Raising a lower bound a few operators at a time: 3 electrons in 3 orbitals of Co(CO)₆

Co(CO)₆, octahedral at the metal. Bond lengths in Å: Co–C10 1.79; C10–O11 1.15. We keep 3 electrons in 3 localized ROHF/6-31G orbitals of the doublet, and freeze the other 108. Filled in the mean field: 1 = σ(Co–C10). Half filled: 2 = π*(C10–O11). Empty: 3 = σ*(Co–C10).

Let a_p and b_p remove an up and a down electron from orbital p, and E_pq = a_p†a_q + b_p†b_q. Then H = Σ h_pq E_pq + ½ Σ (pq|rs) (E_pq E_rs − δ_qr E_ps) is defined by these rounded integrals, with h_pq = h_qp and (pq|rs) = (qp|rs) = (rs|pq). Any others are set to zero. That can drop small repulsion integrals, apart from their mean field, which we add to h. With that and the rounding, this H is only a model of the active space. Energies are in millihartree.
h11 = −1769, h22 = −1015, h33 = −875, h13 = 91
(11|11) = 634, (11|22) = 409, (11|33) = 436, (22|22) = 382, (22|33) = 292, (33|33) = 766
(12|12) = 49, (13|13) = 73, (23|23) = 7
(11|13) = −56, (22|13) = −43, (33|13) = 127
(12|23) = −16

E₀ is the lowest energy of this finite-basis H for N↑ = 2 up and N↓ = 1 down electrons. Write u_p = a_p†a_p and d_p = b_p†b_p for the occupations. ⟨H⟩ is linear in the moments, the expectation values of normal-ordered products, which make up the reduced density matrices (RDMs). As H is real, we can take the state to be real, so that a product and its adjoint have the same moment. Minimizing ⟨H⟩ over all values of the moments that meet a chosen set of necessary conditions is a semidefinite program, and gives a lower bound (the variational 2-RDM method, or bootstrap).

The N-representability conditions that we impose are:
- Sum rules: ⟨(N↑ − 2)X⟩ = ⟨(N↓ − 1)X⟩ = 0, where X is 1, a_p†a_q or b_p†b_q.
- Products of occupations have the moments of some probability distribution over determinants. Any other moment has the box bounds ±0.5.
- The square O†O has ⟨O†O⟩ ≥ 0 for every real combination O of the operators in a chosen basis, so that their moment matrix ⟨A†B⟩ is positive semidefinite. It has a block for each way of changing N↑ and N↓: a†a (with b†b and 1), a†b, b†a, aa, ba, bb, a†a†, a†b†, b†b†, a, b, a† and b†. Complete blocks give the P (pair), Q (hole pair) and G (particle–hole) conditions.

This H is small enough to diagonalize, so we do that first. To make a trial state, we take the main kets of the exact lowest state, and optimize and round their amplitudes. This trial state, which we don't normalize, gives an upper bound. In its kets, pq creates the singlet pair a_p†b_q† + a_q†b_p†, pp creates a_p†b_p†, and a lone p creates a_p†.
ψ = 200|11 2⟩ − 9|33 2⟩ − 6|23 1⟩
Its energy is U ≈ −3154.021, and its correlation energy, counted from its first ket, is 4.0. The orbitals hold 1.99, 1.00 and 0.01 electrons. By the gap we mean U minus the lower bound, and by a gain or loss a rise or fall of the lower bound. We also solve with complete blocks beforehand, and use that bound and E₀ to judge our progress and decide when to stop.

We start with an empty basis. The bound is then −3861.

At each step we look for single operators or small groups that would rule out the current minimizer, and shortlist them, mainly by cheap estimates that use ψ. We try each candidate by solving again, and keep the one that raises the bound most per operator. Those that we show or work through are picked afterwards: the winner, and a sample that favours large gains and violations. Choices are made before rounding, and ties or very near ties are broken arbitrarily. Gains, losses and computed bounds follow from the rounded gaps, so a very small gain or loss shows as zero. Moments, matrix entries, weights and other diagnostics are each rounded from unrounded values, so they can disagree in the last digits, or show as zero when small. Numbers are computed in floating point unless they are called proved. Proved bounds are rounded outwards, and the windows between them come from the printed numbers, as do percentages. By the minimizer we mean the optimal moments, taken near their analytic centre if they aren't unique.

The dual solution is a certificate: it writes ⟨H⟩ as the bound plus nonnegative terms, such as weighted squares. A term's slack is its value in ψ, so the slacks add up to the gap and show where the bound, or ψ, falls short. In a tight certificate, an operator's square can therefore have a large weight only if the operator nearly annihilates ψ. A certificate's split into squares isn't unique, so squares that we quote in different places can come from different splits. In tables, O combines the new operators, and perhaps some already in the basis, so that its square has a negative average at the minimizer.

Step 1. The gap is 707. We try 22 candidates, and show 6.
Terms with most slack, taking at most one from each block: 349(0.5 + ⟨d3a1†a3⟩) has 174; 345(0.5 + ⟨u3b1†b3⟩) has 172; 146(0.5 + ⟨a1†b3†b1a3⟩) has 73.
The off-diagonal moments that lower the minimizer's energy most, relative to ψ, are ⟨u3b1†b3⟩ = −0.5 (0.00 in ψ; coefficient 254 in ⟨H⟩, counting every term with this moment), ⟨d3a1†a3⟩ = −0.5 (0.00 in ψ; coefficient 254 in ⟨H⟩), ⟨a1†a3⟩ = −0.5 (0.00 in ψ; coefficient 182 in ⟨H⟩) and ⟨a1†b3†b1a3⟩ = −0.5 (0.00 in ψ; coefficient 146 in ⟨H⟩).
add | O | ⟨O†O⟩ | in ψ | gain
a1†a3, d3 | a1†a3 + d3 | −1.0 | <0.01 | 183
a1†b1, a1†b3 | a1†b1 + a1†b3 | −1.5 | <0.01 | 15
a1†b3, a3†b3 | a1†b3 − a3†b3 | −1.0 | <0.01 | 183
b3a1, b1a3, b3a3 | b3a1 + b1a3 + b3a3 | −3.0 | <0.01 | 428
a1†b1†, a1†b3†, a3†b1† | a1†b1† − 0.9 a3†b1† − 0.8 a1†b3† | −3.7 | <0.01 | 114
a1†b1†, a3†b1† | a1†b1† − a3†b1† | −2.0 | <0.01 | 26
We keep b3a1, b1a3 and b3a3. Since b3a3 takes an electron from the nearly empty σ*(Co–C10), it nearly annihilates ψ, and its square averages to only 0.0020 there. The new certificate has b3a3 in the square of b3a3 + 0.32 b3a1 + 0.3 b1a3, with weight 580.

Step 2. The gap is 279.0. We try 22 candidates, and show 7.
Terms with most slack: 146(0.5 + ⟨a1†b1†b3a3⟩) has 66; 98(0.5 + ⟨a1†b2†b1a2⟩) has 49.
Off the diagonal, the energy is lowered most by ⟨a1†a3⟩ = −0.5 (0.00 in ψ; coefficient 182 in ⟨H⟩), ⟨a1†b1†b3a3⟩ = −0.5 (−0.04 in ψ; coefficient 146 in ⟨H⟩) and ⟨u1b1†b3⟩ = 0.5 (0.03 in ψ; coefficient −112 in ⟨H⟩).
The minimizer has ⟨a1†b1†b2a2⟩ = −0.5 (0.00 in ψ; coefficient 98 in ⟨H⟩), ⟨d2a1†a3⟩ = −0.5 (0.00 in ψ; coefficient −86 in ⟨H⟩), ⟨a2†b2†b1a3⟩ = 0.5 (0.00 in ψ; coefficient −32 in ⟨H⟩), ⟨d1⟩ = 1, ⟨d2⟩ = 0, ⟨u1d2⟩ = 0, ⟨u2d1⟩ = 1 and ⟨u3d2⟩ = 0. For O = a1†b2 − a2†b1 − a3†b2,
⟨O†O⟩ = [⟨d2⟩ − ⟨u1d2⟩] + [⟨d1⟩ − ⟨u2d1⟩] + [⟨d2⟩ − ⟨u3d2⟩] + 2⟨a1†b1†b2a2⟩ + 2⟨d2a1†a3⟩ − 2⟨a2†b2†b1a3⟩ = 0.00 + 0.00 + 0.00 − 1.00 − 1.00 − 1.00 = −3.00, against 0 in ψ.
Adding a1†b2, a2†b1 and a3†b2 would constrain ⟨a1†b1†b2a2⟩, ⟨a2†b2†b1a3⟩ and ⟨d2a1†a3⟩, whose box-bound terms have slack 49 + 16 + 13 = 78. They gain 78.0.
Other candidates:
add | O | ⟨O†O⟩ | in ψ | gain
a2†a1, b1†b2 | a2†a1 + b1†b2 | −1.0 | <0.01 | 49.0
a1†b2, a2†b3, a3†b2 | a1†b2 + a2†b3 − a3†b2 | −3.0 | 0 | 36.0
a2†b3, a3†b2 | a2†b3 − a3†b2 | −1.0 | 0 | 7.0
b1a1 | b3a1 − 0.4 b1a1 | −0.24 | 0.14 | 75.0
b2a2 | b3a1 − b2a2 | −1.0 | <0.01 | 39.0
a1†b1†, a2†b2† | a1†b1† + a2†b2† | −1.0 | <0.01 | 49.0
We keep b1a1, which takes a pair from σ(Co–C10). The new certificate has b1a1 in the square of b3a3 − 0.14 b3a1 + 0.12 b1a1 + 0.11 b1a3, with weight 627, and its cross terms with b1a1 supply all of the coefficient 146 of ⟨a1†b1†b3a3⟩ in ⟨H⟩.

Step 3. The gap is 204.0. We try 22 candidates, and show 12.
Terms with most slack: 98(0.5 + ⟨a1†b2†b1a2⟩) has 49; 98(0.5 + ⟨a1†b1†b2a2⟩) has 49.
(a) The minimizer has ⟨a1†b1†b2a2⟩ = −0.5 (0.00 in ψ; coefficient 98 in ⟨H⟩) and ⟨a2†b2†b1a3⟩ = 0.5 (0.00 in ψ; coefficient −32 in ⟨H⟩). For A = a1†b1†, B = a2†b2† and C = a3†b1†,
⟨A†A⟩ = 1 − ⟨u1⟩ − ⟨d1⟩ + ⟨u1d1⟩ = 0
⟨A†B⟩ = ⟨a1†b1†b2a2⟩ = −0.5, ⟨B†B⟩ = 1 − ⟨u2⟩ − ⟨d2⟩ + ⟨u2d2⟩ = 0.01
⟨A†C⟩ = −⟨a1†a3⟩ + ⟨d1a1†a3⟩ = 0.51, ⟨B†C⟩ = ⟨a2†b2†b1a3⟩ = 0.5, ⟨C†C⟩ = 1 − ⟨u3⟩ − ⟨d1⟩ + ⟨u3d1⟩ = 0
So O = A + B − C has ⟨O†O⟩ = −3.0, against less than 0.01 in ψ.
Adding a1†b1†, a2†b2† and a3†b1† would constrain ⟨a1†b1†b2a2⟩ and ⟨a2†b2†b1a3⟩, whose box-bound terms have slack 49 + 16 = 65. They gain 86.4.
(b) The minimizer has ⟨a2†b2†b1a3⟩ = 0.5 (0.00 in ψ; coefficient −32 in ⟨H⟩), ⟨u2d2⟩ = 0 and ⟨u3d1⟩ = 0.00. For O = b2a2 − b1a3,
⟨O†O⟩ = ⟨u2d2⟩ + ⟨u3d1⟩ − 2⟨a2†b2†b1a3⟩ = 0.00 + 0.00 − 1.00 = −1.00, against 0 in ψ.
Adding b2a2 would constrain ⟨a1†b1†b2a2⟩, ⟨a1†b3†b2a2⟩, ⟨a2†b2†b1a3⟩ and ⟨a2†b2†b3a3⟩, whose box-bound terms have slack 49 + 16 + 16 + 7 = 88. It gains 83.9.
(c) The minimizer has ⟨a1†b2†b1a2⟩ = −0.5 (0.00 in ψ; coefficient 98 in ⟨H⟩), ⟨u1⟩ = 1, ⟨u2⟩ = 0.99, ⟨d1⟩ = 0.99, ⟨d2⟩ = 0, ⟨u1d2⟩ = 0 and ⟨u2d1⟩ = 0.99. For O = a1†b2† + a2†b1†,
⟨O†O⟩ = [1 − ⟨u1⟩ − ⟨d2⟩ + ⟨u1d2⟩] + [1 − ⟨u2⟩ − ⟨d1⟩ + ⟨u2d1⟩] + 2⟨a1†b2†b1a2⟩ = 0.00 + 0.01 − 1.00 = −0.99, against less than 0.01 in ψ.
Adding a1†b2† and a2†b1† would constrain ⟨a1†b2†b1a2⟩, whose box-bound term has slack 49. They gain 49.0.
Gains from other candidates: a1†a2, a3†a2 and b1†b2 → 82.0; a1†a2 and b2†b1 → 44.9; a2†a1 and b1†b2 → 49.0; a2†a1 and b2†b1 → 28.6; a1†b2, a2†b1 and a3†b2 → 86.0; a1†b2, a2†b3 and a3†b2 → 44.0; b1†a2, b2†a1 and b2†a3 → 58.5; a1†b1†, a1†b3† and a2†b2† → 68.0; a1†b1† and a3†b1† → 21.4.
We keep b2a2, which takes a pair from π*(C10–O11).

Step 4. The gap is 120.1. We try 22 candidates, and show 9.
(a) The minimizer has ⟨a1†b2†b1a2⟩ = −0.5 (0.00 in ψ; coefficient 98 in ⟨H⟩) and ⟨a2†b1†b2a3⟩ = 0.5 (0.03 in ψ; coefficient −32 in ⟨H⟩). For A = a2†b1†, B = a1†b2† and C = a3†b2†,
⟨A†A⟩ = 1 − ⟨u2⟩ − ⟨d1⟩ + ⟨u2d1⟩ = 0.01
⟨A†B⟩ = ⟨a1†b2†b1a2⟩ = −0.5, ⟨B†B⟩ = 1 − ⟨u1⟩ − ⟨d2⟩ + ⟨u1d2⟩ = 0
⟨A†C⟩ = ⟨a2†b1†b2a3⟩ = 0.5, ⟨B†C⟩ = −⟨a1†a3⟩ + ⟨d2a1†a3⟩ = 0, ⟨C†C⟩ = 1 − ⟨u3⟩ − ⟨d2⟩ + ⟨u3d2⟩ = 0.98
So O = A + 0.9B − 0.3C has ⟨O†O⟩ = −1.1, against 0.07 in ψ.
Adding a1†b2†, a2†b1† and a3†b2† would constrain ⟨a1†b2†b1a2⟩, ⟨d2a1†a3⟩, ⟨a2†b1†b2a3⟩ and ⟨a1†a3⟩, whose box-bound terms have slack 49 + 20 + 15 + 1 = 85. They gain 61.5.
(b) The minimizer has ⟨a1†b2†b1a2⟩ = −0.5 (0.00 in ψ; coefficient 98 in ⟨H⟩), ⟨u2a1†a3⟩ = −0.5 (0.00 in ψ; coefficient −54 in ⟨H⟩), ⟨a2†b1†b2a3⟩ = 0.5 (0.03 in ψ; coefficient −32 in ⟨H⟩), ⟨u2⟩ = 0.99, ⟨d2⟩ = 0.01, ⟨u1u2⟩ = 0.99, ⟨u2u3⟩ = 0 and ⟨d1d2⟩ = 0. For O = a1†a2 + b1†b2 − 0.6 a3†a2,
⟨O†O⟩ = [⟨u2⟩ − ⟨u1u2⟩] + [⟨d2⟩ − ⟨d1d2⟩] + 0.36[⟨u2⟩ − ⟨u2u3⟩] + 2⟨a1†b2†b1a2⟩ + 1.2⟨u2a1†a3⟩ − 1.2⟨a2†b1†b2a3⟩ = 0.00 + 0.01 + 0.36 − 1.00 − 0.60 − 0.60 = −1.83, against 0.32 in ψ.
Adding a1†a2, a3†a2 and b1†b2 would constrain ⟨a1†b2†b1a2⟩, ⟨a2†b1†b2a3⟩ and ⟨u2a1†a3⟩, whose box-bound terms have slack 49 + 15 + 1 = 65. They gain 80.0.
(c) The minimizer has ⟨a1†b2†b3a2⟩ = 0.5 (0.00 in ψ; coefficient −32 in ⟨H⟩), ⟨u1d2⟩ = 0.01 and ⟨u2d3⟩ = 0. For O = b2a1 − b3a2,
⟨O†O⟩ = ⟨u1d2⟩ + ⟨u2d3⟩ − 2⟨a1†b2†b3a2⟩ = 0.01 + 0.00 − 1.00 = −0.99, against less than 0.01 in ψ.
Adding b2a1 and b3a2 would constrain ⟨a1†b2†b3a2⟩, whose box-bound term has slack 16. They gain 16.0, though neither helps alone.
Gains from other candidates: a1†a2 and b1†b2 → 48.9; a2†a1 and b2†b1 → 29.1; a1†b1 and a2†b2 → 49.0; b1†a1 and b2†a2 → 32.8; a1†b2† and a2†b1† → 48.9; a1†b2† and a2†b3† → 16.0.
We keep a1†a2, a3†a2 and b1†b2.

Step 5. The gap is 40.1. We try 22 candidates, and show 7.
Terms with most slack: 32(0.5 − ⟨a1†b2†b3a2⟩) has 16; the square of b2a2 + 0.64 b3a3 − 0.39 b1a3 − 0.27 b3a1 + … with weight 216 has 11.
The minimizer has ⟨a1†b2†b3a2⟩ = 0.5 (0.00 in ψ; coefficient −32 in ⟨H⟩), ⟨u2⟩ = 0.97, ⟨d2⟩ = 0.01, ⟨u1u2⟩ = 0.97 and ⟨d2d3⟩ = 0. For O = a1†a2 − b3†b2,
⟨O†O⟩ = [⟨u2⟩ − ⟨u1u2⟩] + [⟨d2⟩ − ⟨d2d3⟩] − 2⟨a1†b2†b3a2⟩ = 0.00 + 0.01 − 1.00 = −0.99, against less than 0.01 in ψ.
Adding b3†b2 would constrain ⟨a1†b2†b3a2⟩ and ⟨a2†b3†b2a3⟩, whose box-bound terms have slack 16.0 + 7.0 = 23.0. It gains 22.7.
Other candidates:
add | O | ⟨O†O⟩ | in ψ | gain
a1†b1, a1†b3 | a1†b1 + a1†b3 | −0.62 | 0.002 | 3.0
a2†b2, a3†b3 | a2†b2 − a3†b3 | −1.0 | <0.01 | 7.0
b2a1, b3a2 | b2a1 − b3a2 | −1.0 | <0.01 | 16.0
a1†b2†, a2†b1†, a2†b3† | a2†b3† − 0.9 a1†b2† + 0.5 a2†b1† | −1.2 | <0.01 | 18.9
a1†b2†, a2†b3† | a1†b2† − a2†b3† | −1.0 | <0.01 | 15.8
a2†b1†, a2†b3† | a2†b1† + a2†b3† | −0.57 | 0.002 | 2.8
We keep b3†b2, which moves an electron from π*(C10–O11) to σ*(Co–C10).

Step 6. The gap is 17.44. We try 22 candidates, and show 11.
Terms with most slack: the square of b2a2 + 0.64 b3a3 − 0.39 b1a3 − 0.27 b3a1 + … with weight 214 has 10.8; 5.0(0.5 + ⟨u2b1†b3⟩) has 2.6; the square of a1†a2 + 0.43 b1†b2 − 0.18 b3†b2 − 0.09 a3†a2 with weight 320 has 2.2.
(a) The minimizer has ⟨a1†b1†b2a2⟩ = −0.11 (0.00 in ψ; coefficient 98 in ⟨H⟩), ⟨u1⟩ = 1.00, ⟨d2⟩ = 0.01, ⟨u1u2⟩ = 0.97 and ⟨d1d2⟩ = 0. For O = b1†b2 + 0.9 a2†a1,
⟨O†O⟩ = [⟨d2⟩ − ⟨d1d2⟩] + 0.81[⟨u1⟩ − ⟨u1u2⟩] + 1.8⟨a1†b1†b2a2⟩ = 0.010 + 0.024 − 0.198 = −0.164, against 0.002 in ψ.
Adding a2†a1 gains 6.19.
(b) The minimizer has ⟨b1†b3⟩ = −0.20 (0.03 in ψ; coefficient 182 in ⟨H⟩), ⟨u1b1†b3⟩ = 0.10 (0.03 in ψ; coefficient −112 in ⟨H⟩), ⟨d1⟩ = 0.98, ⟨d3⟩ = 0.01, ⟨u1d1⟩ = 0.97 and ⟨u1d3⟩ = 0.01. For O = a1†b1 + a1†b3,
⟨O†O⟩ = [⟨d1⟩ − ⟨u1d1⟩] + [⟨d3⟩ − ⟨u1d3⟩] + 2[⟨b1†b3⟩ − ⟨u1b1†b3⟩] = 0.01 + 0.00 − 0.60 = −0.59, against 0.002 in ψ.
Adding a1†b1 and a1†b3 gains 3.07.
Gains from other candidates: u2 and b1†b3 → 1.97; a1†b2 and a2†b1 → 6.19; a2†b1 and a2†b3 → 2.82; b1†a2 and b3†a2 → 1.92; b1a2 and b3a2 → 2.47; a1†b1† and a1†b3† → 3.07; a1†b1†, a1†b3† and a3†b1† → 5.83; a1†b1† and a3†b1† → 2.88; a2†b1† and a2†b3† → 2.82.
We keep a2†a1, which moves an electron from σ(Co–C10) to π*(C10–O11).

Step 7. The gap is 11.25. We try 22 candidates, and show 14.
Terms with most slack: the square of b3a3 − 0.59 b1a3 − 0.41 b3a1 + 0.25 b1a1 + … with weight 167 has 5.9; 5.0(0.5 + ⟨u2b1†b3⟩) has 2.6.
(a) The minimizer has ⟨b1†b3⟩ = −0.20 (0.03 in ψ; coefficient 182 in ⟨H⟩) and ⟨u1b1†b3⟩ = 0.11 (0.03 in ψ; coefficient −112 in ⟨H⟩). For A = a1†b1†, B = a1†b3† and C = a3†b1†,
⟨A†A⟩ = 1 − ⟨u1⟩ − ⟨d1⟩ + ⟨u1d1⟩ = 0
⟨A†B⟩ = −⟨b1†b3⟩ + ⟨u1b1†b3⟩ = 0.31, ⟨B†B⟩ = 1 − ⟨u1⟩ − ⟨d3⟩ + ⟨u1d3⟩ = 0.00
⟨A†C⟩ = −⟨a1†a3⟩ + ⟨d1a1†a3⟩ = 0.18, ⟨B†C⟩ = ⟨a1†b3†b1a3⟩ = 0.02, ⟨C†C⟩ = 1 − ⟨u3⟩ − ⟨d1⟩ + ⟨u3d1⟩ = 0.00
So O = A − 0.9B − 0.5C has ⟨O†O⟩ = −0.72, against 0.001 in ψ.
Adding a1†b1†, a1†b3† and a3†b1† gains 7.02.
(b) The minimizer has ⟨b1†b3⟩ = −0.20 (0.03 in ψ; coefficient 182 in ⟨H⟩) and ⟨u1b1†b3⟩ = 0.11 (0.03 in ψ; coefficient −112 in ⟨H⟩). For A = a1†b1† and B = a1†b3†,
⟨A†A⟩ = 1 − ⟨u1⟩ − ⟨d1⟩ + ⟨u1d1⟩ = 0
⟨A†B⟩ = −⟨b1†b3⟩ + ⟨u1b1†b3⟩ = 0.31, ⟨B†B⟩ = 1 − ⟨u1⟩ − ⟨d3⟩ + ⟨u1d3⟩ = 0.00
So O = A − B has ⟨O†O⟩ = −0.62, against 0.002 in ψ.
Adding a1†b1† and a1†b3† gains 3.12.
(c) The minimizer has ⟨d1a1†a3⟩ = 0.14 (0.00 in ψ; coefficient −112 in ⟨H⟩), ⟨u1⟩ = 1.00, ⟨u3⟩ = 0.03, ⟨u1d1⟩ = 0.98, ⟨u3d1⟩ = 0.02 and ⟨a1†a3⟩ = −0.04. For O = b1†a1 + b1†a3,
⟨O†O⟩ = [⟨u1⟩ − ⟨u1d1⟩] + [⟨u3⟩ − ⟨u3d1⟩] + 2[⟨a1†a3⟩ − ⟨d1a1†a3⟩] = 0.02 + 0.01 − 0.36 = −0.33, against 0.002 in ψ.
Adding b1†a1 and b1†a3 gains 3.58.
Gains from other candidates: u1, u2 and b1†b3 → 3.02; u2 and b1†b3 → 1.93; a1†b1 and a1†b3 → 3.12; a2†b1 and a2†b3 → 2.81; a3†b1 and a3†b3 → 1.78; b1†a2 and b3†a2 → 2.31; b2a1 and b2a3 → 3.59; b1a2 and b3a2 → 2.47; a1†b1† and a3†b1† → 4.03; a1†b1† and a3†b3† → 3.37; a2†b1† and a2†b3† → 2.81.
We keep a1†b1†, a1†b3† and a3†b1†. Since a1†b1† puts an electron into the nearly full σ(Co–C10), it nearly annihilates ψ, and its square averages to only 0.0020 there. The new certificate has a1†b1† in the square of a1†b1† − 0.07 a3†b1† + …, with weight 259, and its cross terms with a1†b1† supply −39 of the coefficient −112 of ⟨d1a1†a3⟩ in ⟨H⟩.

Step 8. The gap is 4.23. We try 22 candidates.
Slack in each block or other part of the certificate, leaving out any that rounds to zero: determinants 1.27, a†a 0.22, ba 2.27, a†b† 0.47.
As a check, we then solve for each operator not yet in block a†b†, with these gains: a1†b2† → 0.00; a2†b1† → 0.00; a2†b2† → 0.03; a2†b3† → 0.00; a3†b2† → 0.00; a3†b3† → 3.69.
The same check in block a†a gives only gains that round to zero.
The best of these is also the best of our candidates. We keep a3†b3†, which puts a pair into σ*(Co–C10). To see why a1†b1† and a3†b3† go together, note that a1†b1†|33 2⟩ = a3†b3†|11 2⟩. These kets have amplitudes −9 and 200 in ψ, so they cancel in a1†b1† + 0.045 a3†b3†. Its square averages to 0 in ψ, against 0.0020 for a1†b1† alone. The new certificate has a3†b3† in the square of a1†b1† + 0.12 a3†b1† + 0.05 a3†b3† + …, with weight 758, and its cross terms with a3†b3† supply 77 of the coefficient 146 of ⟨a1†b1†b3a3⟩ in ⟨H⟩.

Step 9. The gap is 0.535. We try 22 candidates, and show 10.
Slack by part: determinants 0.29, a†a 0.23, ba 0.01, a†b† 0.01.
Terms with most slack: the square of b1†b2 − 0.46 b3†b2 + 0.16 a2†a1 + 0.14 a1†a2 + … with weight 275 has 0.21; 200⟨u1u3d2⟩ has 0.18; 118⟨u1u2d3⟩ has 0.11.
add | O | ⟨O†O⟩ | in ψ | gain
b2†b3 | a2†a1 + 0.8 b2†b3 | −0.00053 | 0.0049 | 0.015
a3†b1, a3†b3 | a3†b3 − 0.04 a3†b1 | −0.0013 | 0.00010 | 0.390
a1†b3, a3†b1 | a1†b3 − 0.05 a3†b1 | −0.0013 | 0.00002 | 0.390
a2†b2, a3†b1, a3†b3 | a2†b2 − a3†b3 + 0.1 a3†b1 | −0.059 | 0.0016 | 0.527
a2†b2, a3†b3 | a2†b2 − a3†b3 | −0.054 | 0.0036 | 0.112
b1a2, b3a2, b2a3 | b3a2 + b2a3 − 0.1 b1a2 | −0.057 | 0.0036 | 0.430
b1a2, b2a3 | b2a3 − 0.04 b1a2 | −0.00054 | 0.00010 | 0.042
b3a2, b2a3 | b3a2 + b2a3 | −0.051 | 0.0056 | 0.103
a1†b2†, a2†b3† | a2†b3† + 0.8 a1†b2† | −0.0027 | 0.0043 | 0.020
a1†b2†, a2†b3†, a3†b2† | a2†b3† + 0.7 a1†b2† + 0.03 a3†b2† | −0.0030 | 0.0048 | 0.041
We keep a3†b1 and a3†b3. Note that a3†b3|23 1⟩ = −a3†b1|11 2⟩. These kets have amplitudes −6 and 200 in ψ, so they cancel in a3†b3 − 0.03 a3†b1. Its square averages to 0 in ψ, against 0.00090 for a3†b3 alone. The new certificate has a3†b1 in the square of a3†b3 − 0.03 a3†b1, with weight 538.

With 16 operators added, the bound is −3154.166 and the gap is 0.145. We stop here, because little is left to gain in this way.

Gains from completing one block: a†a → 0.142; a†b → 0.142; b†a → 0.058; aa → 0.000; ba → 0.136; bb → 0.000; a†a† → 0.000; a†b† → 0.064; b†b† → 0.000.
Completing every block, which gives all of P, Q and G, would leave a gap of 0.003. Adding the T1 and T2 conditions as well, ⟨O†O + OO†⟩ ≥ 0 for every cubic O, would leave 0.003.

To see which of the first 8 choices still matter, we take each out of the final basis in turn:
operators | gain when added | loss if removed now
b3a1, b1a3, b3a3 | 428 | 324
b1a1 | 75.0 | 3.16
b2a2 | 83.9 | 22.99
a1†a2, a3†a2, b1†b2 | 80.0 | 92.0
b3†b2 | 22.7 | 22.88
a2†a1 | 6.19 | 7.91
a1†b1†, a1†b3†, a3†b1† | 7.02 | 9.32
a3†b3† | 3.69 | 1.671

Call an orbital full if it holds over 1.5 electrons in ψ, empty if under 0.5, and otherwise half-full. This is what the bound loses when a whole class of operators is taken out of the basis, leaving aside the constant and any linear operators:
takes electrons from | puts them into | operators | loss
half-full | full | 2 | 86.2
full | half-full | 1 | 7.91
half-full | empty | 2 | 38.4
full | empty | 1 | 0.390
empty | empty | 1 | 0.390
full, full | – | 1 | 3.16
empty, full | – | 2 | 310
half-full, half-full | – | 1 | 22.99
empty, empty | – | 1 | 262.2
– | full, full | 1 | 7.46
– | empty, full | 2 | 5.59
– | empty, empty | 1 | 1.671

For a proof in whole numbers, we take the conditions that we chose, and leave out operators or split blocks wherever that loses little. We then search for whole numbers near their sum-of-squares certificate for 100⟨H⟩, by lattice reduction and simulated annealing. Each Gram matrix Z below is given by its lower triangle. It is positive semidefinite, since in Gaussian elimination every pivot is positive, and so Σ Z_AB ⟨A†B⟩ ≥ 0.

b1†b2: 41595
b3†b2: −17662 8441
a2†a1: 4858 −1197 1998
a1†a2: 4900 −1600 1040 835
a3†a2: −1600 700 −168 −178 62
Pivots: 41595, 941, 634, 11, 0.003

a3†b3: 50854
a3†b1: −1461 42
Pivots: 50854, 0.03

b3a3: 109249
b1a3: 15618 14671
b3a1: 17107 7300 7278
b2a2: 700 −1600 −403 256
b1a1: 4493 515 582 42 188
Pivots: 109249, 12438, 2705, 11, 0.005

a1†b1†: 63124
a1†b3†: −1882 4093
a3†b3†: 2807 −107 125
a3†b1†: −1815 0 −79 114
Pivots: 63124, 4037, 0.04, 16

Sum rules: (N↑ − 2)(−5756 a1†a3 − 8600 b1†b3) + (N↓ − 1)(−8600 a1†a3 − 40724 b1†b3)
Subtract the averages of all these from 100⟨H⟩. For example, these coefficients of 100⟨H⟩ split as follows:
⟨a1†a3⟩: 18200 = 3844 (a†b†) + 14356 (sum rules)
⟨b1†b3⟩: 18200 = −2922 (a†b) + 3922 (a†b†) + 17200 (sum rules)
⟨u1b1†b3⟩: −11200 = 1164 (ba) − 3764 (a†b†) − 8600 (sum rules)
⟨u2a1†a3⟩: −5400 = 356 (a†a) − 5756 (sum rules)
⟨a1†b2†b3a2⟩: −3200 = −3200 (a†a)
⟨a1†b1†b3a3⟩: 14600 = 8986 (ba) + 5614 (a†b†)
⟨d3a1†a3⟩: 25400 = 34214 (ba) − 214 (a†b†) − 8600 (sum rules)
⟨u2b1†b3⟩: −8600 = −8600 (sum rules)
⟨a2†b1†b2a3⟩: −3200 = −3200 (a†a)
⟨a2†b3†b2a3⟩: 1400 = 1400 (a†a)
The part of the remainder that has only occupations is −67456 − 111681⟨u1⟩ − 102397⟨u2⟩ − 87261⟨u3⟩ − 113704⟨d1⟩ − 151536⟨d2⟩ − 134136⟨d3⟩ + 38833⟨u1u2⟩ + 36300⟨u1u3⟩ + 88⟨u1d1⟩ + 40900⟨u1d2⟩ + 32229⟨u1d3⟩ + 28562⟨u2u3⟩ + 40900⟨u2d1⟩ + 37944⟨u2d2⟩ + 29200⟨u2d3⟩ + 28857⟨u3d1⟩ + 29200⟨u3d2⟩ + 18080⟨u3d3⟩ + 77595⟨d1d2⟩ + 36300⟨d1d3⟩ + 36941⟨d2d3⟩.
Its lowest values on determinants are −315417 on u1u2d1, −315408 on u1u2d3, −315408 on u2u3d3, −315393 on u1u2d2, −314857 on u1u3d1 and −313925 on u1u3d3.
Every other moment cancels.
So E₀ ≥ −315417/100. The computed bound was −3154.166, so this shorter proof gives up 0.004.

With the trial state, we have proved −3154.170 ≤ E₀ ≤ −3154.021, a window of 0.149, or 3.7% of ψ's correlation energy. Our earlier diagonalization gave E₀ ≈ −3154.024, so the lower bound is off by 0.146 and the upper by 0.003.